Which solvable potential comes closest to a charge with two screening lengths in two dimensions?

In the continuum in two dimensions, H = −½∇² + V(r) in atomic units, with V(r) = −(12e^(−r) + 2e^(−10r))/r. With n radial nodes, bound the levels (n = 0, m = 0), (n = 1, m = 0), (n = 0, |m| = 2) and (n = 2, m = 0) by pointwise comparison with solvable potentials. Errors, in brackets, are relative to the binding energy.

Bounds are rounded outwards (lower ones down, upper ones up). Errors and the gap come from the printed numbers.

Let U be V plus the centrifugal term. If U − W ≥ c everywhere, min–max puts each level above c plus W's level, and U − W ≤ c puts it below. Each c is proved in interval arithmetic, for rounded parameters. Only some of the forms tried are listed. On each side the last is the best, leaving aside any that barely improves on a simpler one. Errors are measured from the middle of the node count's interval.

For n = 0, m = 0, U = −(12e^(−r) + 2e^(−10r))/r − 0.125/r², and a validated node count gives −363.248 < E < −363.247.
- The Coulomb form, W = ½[s(s − 1)/r² − b/r], has the level ½[−b²/(2n + 2s)²]. With s = 0.5 and b = 28: W = −0.125/r² − 14/r and U − W ≥ 0, tightest at r = ∞. Adding ½[−(28/1)²] ≈ −392.0 gives E ≥ −392 (7.9%).
- The Eckart form, W = ½[s(s − 1)α²/sinh²(αr) − bα coth(αr)], has the level ½[−b²/(2n + 2s)² − α²(n + s)²] if b > 2α(n + s)². With α = 4.3, s = 0.5 and b = 28: W = −2.31125/sinh²(4.3r) − 60.2 coth(4.3r) and U − W ≥ 30.915, tightest at r ≈ 0.033. Adding ½[−(28/1)² − 2.15²] ≈ −394.311 gives E ≥ −363.40 (0.042%).
- From below, the search found no gain from moving s away from 0.5 in the Coulomb form.
- Coulomb, with s = 0.5 and b = 27.9: W = −0.125/r² − 13.95/r and U − W ≤ 27.56, tightest at r ≈ 0.023. Adding ½[−(27.9/1)²] ≈ −389.21 gives E ≤ −361.6 (0.45%).
- From above, the search found no gain from moving s away from 0.5 in the Coulomb form.
The gap is 0.50%. This is how far the two best curves lie from U:
r | 0.0038 | 0.012 | 0.03 | 0.061 | 0.1
probability inside r | 2% | 15% | 50% | 85% | 97%
Eckart, below | 0.24 | 0.13 | 0.003 | 0.18 | 0.93
Coulomb, above | 9.12 | 0.95 | 0.13 | 1.77 | 4.00

For n = 1, m = 0, U = −(12e^(−r) + 2e^(−10r))/r − 0.125/r², and a validated node count gives −25.122 < E < −25.121.
- Eckart, with α = 2.5, s = 0.5 and b = 28: W = −0.78125/sinh²(2.5r) − 35 coth(2.5r) and U − W ≥ 24.825, tightest at r ≈ 0.26. Adding ½[−(28/3)² − 3.75²] ≈ −50.587 gives E ≥ −25.77 (2.6%).
- Coulomb, with s = 0.5 and b = 25.6: W = −0.125/r² − 12.8/r and U − W ≤ 13.6, tightest at r ≈ 0.17. Adding ½[−(25.6/3)²] ≈ −36.41 gives E ≤ −22.8 (9.2%).
- Eckart, with α = 1.2, s = 0.5 and b = 26: W = −0.18/sinh²(1.2r) − 15.6 coth(1.2r) and U − W ≤ 15.77, tightest at r ≈ 0.17 and ∞. Adding ½[−(26/3)² − 1.8²] ≈ −39.18 gives E ≤ −23.4 (6.9%).

For n = 0, |m| = 2, U = −(12e^(−r) + 2e^(−10r))/r + 1.875/r², and a validated node count gives −2.7646 < E < −2.7645.
- Eckart, with α = 0.93, s = 2.41 and b = 22.1: W = 1.469508345/sinh²(0.93r) − 10.2765 coth(0.93r) and U − W ≥ 10.2427, tightest at r ≈ 1.0. Adding ½[−(22.1/4.82)² − 2.2413²] ≈ −13.0231 gives E ≥ −2.781 (0.60%).
- Coulomb, with s = 2.5 and b = 21.2: W = 1.875/r² − 10.6/r and U − W ≤ 6.683, tightest at r ≈ 0.59. Adding ½[−(21.2/5)²] ≈ −8.989 gives E ≤ −2.30 (17%).
- Eckart, with α = 0.96, s = 2.5 and b = 23.7: W = 1.728/sinh²(0.96r) − 11.376 coth(0.96r) and U − W ≤ 11.46, tightest at r ≈ 0.50. Adding ½[−(23.7/5)² − 2.4²] ≈ −14.114 gives E ≤ −2.65 (4.1%).

For n = 2, m = 0, U = −(12e^(−r) + 2e^(−10r))/r − 0.125/r², and a validated node count gives −3.828 < E < −3.827.
- Eckart, with α = 1.4, s = 0.5 and b = 28: W = −0.245/sinh²(1.4r) − 19.6 coth(1.4r) and U − W ≥ 17.441, tightest at r ≈ 0.72. Adding ½[−(28/5)² − 3.5²] ≈ −21.805 gives E ≥ −4.37 (14%).
- Coulomb, with s = 0.5 and b = 21.3: W = −0.125/r² − 10.65/r and U − W ≤ 6.768, tightest at r ≈ 0.58. Adding ½[−(21.3/5)²] ≈ −9.074 gives E ≤ −2.30 (40%).
- Eckart, with α = 0.9, s = 0.5 and b = 23.7: W = −0.10125/sinh²(0.9r) − 10.665 coth(0.9r) and U − W ≤ 10.673, tightest at r ≈ 0.45 and ∞. Adding ½[−(23.7/5)² − 2.25²] ≈ −13.765 gives E ≤ −3.09 (19%).

By these comparisons, the step from (n = 2, m = 0) up to (n = 0, |m| = 2) is between 0.3 and 1.8, which proves their order.